C⁵⁺ beside a point charge of −1 at a separation of 2, lowest π state: a short moment bootstrap, with its complete proof

An electron moves around two fixed point charges on the z axis: A, of charge 6, at z = −1, and B, of charge −1, at z = 1. Its distances are a from A and b from B. E is the lowest level with angular momentum 1 about the z axis. In atomic units, without the constant Coulomb energy between A and B,
  H = −∇²/2 + V, with V = 1/b − 6/a.
A large variational calculation gives E ≈ −4.02366 (computed), and the continuum for this symmetry starts at 0. The task is to bound E from both sides without a basis set, by a proof that can be checked by hand.

Use the prolate spheroidal coordinates λ = (a + b)/2 and μ = (a − b)/2, and let p = λ² − μ², so that λ ≥ 1, −1 ≤ μ ≤ 1 and V = 7μ/p − 5λ/p. The lowest state is unique and has no nodes beyond those that its symmetry forces, so it is χ times a function of λ and μ, where χ = x + iy. As ∇²χ = 0, ∇²(χf) = χΔf, where Δf = ∇²f + 2∇χ·∇f/χ. Then
  |∇λ|² = (λ² − 1)/p, |∇μ|² = (1 − μ²)/p, ∇λ·∇μ = 0, Δλ = 4λ/p, Δμ = −4μ/p.

Let ψ be the lowest state, ⟨X⟩ the mean of X with weight |ψ|², and g = ∇ ln(ψ/χ). For any function f, ⟨f(H − E)⟩ = 0, which after integrating by parts reads
  ⟨f|g|²/2 + f(V − E) − Δf/4⟩ = 0.
For any vector field Y, integrating by parts gives
  ⟨Y·g + div Y/2⟩ = 0,
where div includes the weight |χ|², so that div(h∇v) = ∇h·∇v + hΔv. Here Y and ∇f must stay bounded near the charges, have no jumps, and grow at most like a power, so that no boundary term is left. The bootstrap keeps a few of these identities, forgets that they come from a wave function, and allows any probability distribution of the configuration and of g that satisfies them. The bound is the lowest energy of any allowed distribution. An identity that this distribution already satisfies can't improve it alone. One that it violates may not either, if other distributions tie with it. To prove a bound, add the identities with multipliers, so that f and Y become sums. Completing the square in g gives
  ⟨f(V − E) − Δf/4 + div Y/2 − |Y|²/(2f)⟩ ≤ 0, provided that f ≥ 0.
So if the function in these brackets is nowhere negative with E₀ in place of E, then (E − E₀)⟨f⟩ ≥ 0, and E ≥ E₀. “Proved” means that this was verified rigorously for all configurations by Bernstein subdivision. Proved bounds are rounded outwards, the window comes from the printed bounds, and its percentage is rounded up. Limits are for ε → 0⁺, and a vanishing probability can still add to a mean that is large there. The distributions are rounded, so they meet even the kept identities only to within about 3% of their terms.

Each round scans a list of 18 simple identities for single additions, taking each f with its matching Y. It also looks for groups, by adding all the identities up to some degree and, if they gain, dropping the least useful in turn. It sets aside additions that gain too little, are numerically doubtful, or would bring more than 6 new identities or 9 in all. Of the rest it keeps the one with the largest estimate of ln(old gap/new gap)/(n + 1), even if another has a better bound. Here n is the number of identities added, and the gap is to the computed E. Any other additions shown are picked afterwards, and only if their bounds are worse and don't nearly tie. The tests on the distributions also come afterwards, and play no part in the choice.

Start with (1) and (2):
  (1) f = 1: ⟨|g|²⟩/2 + 7⟨μ/p⟩ − 5⟨λ/p⟩ − E = 0.
  (2) Y = ∇λ: ⟨∇λ·g⟩ + 2⟨λ/p⟩ = 0.
With f = 1 and Y = 6∇λ, E ≥ −18 is proved.
The allowed distribution with the lowest energy is about this one (computed), which no wave function has:
  probability 1 at λ = 1/ε + 1, μ = 0 (far away, in the midplane), with g = −6∇λ
  probability 6ε at λ = 1, μ = ε − 1 (at A), with g = −6∇λ

Round 1. Some of the candidate identities, tested on this distribution with E = −18:
  (3) Y = ∇μ: ⟨∇μ·g⟩ − 2⟨μ/p⟩ = 0.
    Here the left side is 0 + 6.00 ≈ 6.00.
  (4) f = λ: ⟨λ|g|²⟩/2 − ⟨λ/p⟩ − 5⟨λ²/p⟩ + 7⟨λμ/p⟩ − E⟨λ⟩ = 0.
    Here the left side tends to +∞.
  (5) Y = μ∇μ: ⟨μ∇μ·g⟩ + ⟨1/p⟩/2 − 5⟨μ²/p⟩/2 = 0.
    Here the left side is 0 + 1.50 − 7.50 ≈ −6.00.
  (6) Y = μ∇λ: ⟨μ∇λ·g⟩ + 2⟨λμ/p⟩ = 0.
    Here the left side is 0 − 6.00 ≈ −6.00.
  (7) Y = λ∇μ: ⟨λ∇μ·g⟩ − 2⟨λμ/p⟩ = 0.
    Here the left side is 0 + 6.00 ≈ 6.00.
Adding identities to those kept so far would give (computed):
  (3) and (4): E ≥ −4.05
  (5): E ≥ −5.06
  (6): no gain (meaning under about 1% of what is left to gain)
  (7): E ≥ −9.00
Keep (3) and (4). Leaving one of them out would give, for example (computed):
  (3) alone: E ≥ −4.26
  (4) alone: E ≥ −14.92
With none left out, the optimum is near f = 1 + 0.0204λ and Y = 3.04∇λ + 3.14∇μ.
The search goes on, and adds identities in two more rounds. A short proof is then sought for each round in turn, from the last back, and this is the latest round that gives one. The best bound proved along the way, by Bernstein subdivision, is E ≥ −4.0286, with f = 1 + 0.0186λ − 0.0576μ − 0.019μ² and Y = (3.0557 − 0.154μ − 0.09μ²)∇λ + 3.2246∇μ.

No short proof is found for E₀ = −4.053 or −4.06, so settle for E₀ = −4.07. Try larger and larger scales for the multipliers, rounding them to whole numbers one at a time and optimizing the rest again. The shortest proof found has f = 40 + λ and Y = 123∇λ + 127∇μ. Then
  Δf = 4λ/p
  div Y = 4(123λ − 127μ)/p
  |Y|² = 15129(λ² − 1)/p + 16129(1 − μ²)/p
  U = f(V − E₀) − Δf/4 + div Y/2 = (λ(45 + 7μ) + 26μ + 162.8p − 5λ² + 4.07λp)/p
No term of f is negative, so it remains to show that 2fU ≥ |Y|². Multiply by D = 50(λ² − μ²), which is positive:
  2DU = 4500λ + 2600μ + 15780λ² + 700λμ − 16280μ² + 407λ³ − 407λμ²
  D|Y|² = 50000 + 756450λ² − 806450μ²
  N = D(2fU − |Y|²) = −50000 + 180000λ + 104000μ − 120750λ² + 30600λμ + 155250μ² + 32060λ³ + 700λ²μ − 32560λμ² + 407λ⁴ − 407λ²μ²
Put λ = 1 + w and μ = 2v − 1, with 0 ≤ v ≤ 1 and w ≥ 0. Then
  N = 28700 − 218532v − 29066w + 489132v² + 197496vw − 23235w² − 133496v²w + 3028vw² + 33688w³ − 1628v²w² + 407w⁴
Rounding each coefficient down gives N ≥ Q, where
  Q = 28700 − 219000v − 29100w + 489000v² + 197000vw − 23300w² − 134000v²w + 3020vw² + 33600w³ − 1630v²w² + 407w⁴
    Its terms come closest to cancelling near v = 0.15, w = 0.57, so try simple squares, including some that are small there, and choose among them by linear programming:
    = 685w(4 − 7w)² + 1670(1 − v)(4 − 13v − 3w)² + 200(1 − 7v)²(9 + 25v) + 10vw(1 − v)(374 + 163w) + 180 + 1600v + 20w + 14890v² + 22920vw + 30w² + 37230v³ + 16420vw² + 35w³ + 407w⁴
In the final forms, every term is a product of squares and of factors that are nonnegative in the allowed ranges, so N ≥ 0 everywhere, and E ≥ −4.07.

For an upper bound, try ψ = χP exp(−S), with S = αλ and P a polynomial. With the parameters optimized (computed), a constant polynomial gives −1.9923. Add up to three more terms, one at a time, for as long as each closes at least 5% of the gap to the computed E and leaves the working short.
For the first of them, 10 candidates are tried. The best, and a few of those that do clearly worse, would give:
  λ³: −1.9926
  μ: −3.1536
  μ²: −2.0082
  λ²μ²: −2.0014
Keep μ.
The other nine are tried for the next term, and are listed in the same way:
  λ²: −3.1536
  λμ: −3.1536
  μ²: −3.7622
Keep μ².
The other eight are tried for the next term, and are listed in the same way:
  μ³: −3.9741
  λ²: −3.7622
  λμ²: −3.7622
Keep μ³.

Take S = 20λ/7 and P = 1 − 4μ + 10μ² − 8μ³. By the variational principle E ≤ ⟨WP² + |∇P|²/2⟩/⟨P²⟩, where ⟨X⟩ is now the mean of X with weight |χ|² exp(−2S). Here
  W = V + ΔS/2 − |∇S|²/2 = (200 + 35λ + 343μ − 200λ²)/(49p)
  P² = 1 − 8μ + 36μ² − 96μ³ + 164μ⁴ − 160μ⁵ + 64μ⁶
  |∇P|²/2 = 8(1 − 10μ + 36μ² − 50μ³ − μ⁴ + 60μ⁵ − 36μ⁶)/p
The volume element times |χ|² is proportional to (1 − μ²)(λ² − 1)(λ² − μ²), with μ from −1 to 1 and λ from 1 to ∞. Every integrand is then a polynomial times exp(−kλ), and the integrals Aₙ of λⁿ exp(−kλ) obey Aₙ = A₀ + nAₙ₋₁/k.
With the exact means, ⟨P²⟩ ≈ 20.7826 and ⟨WP² + |∇P|²/2⟩ ≈ −82.5465, which proves E ≤ −3.9719.

Together, −4.07 ≤ E ≤ −3.9719, a window of 0.0981. The continuum for this symmetry starts at 0, so the state is bound, and the window is at most 2.5% of its binding energy.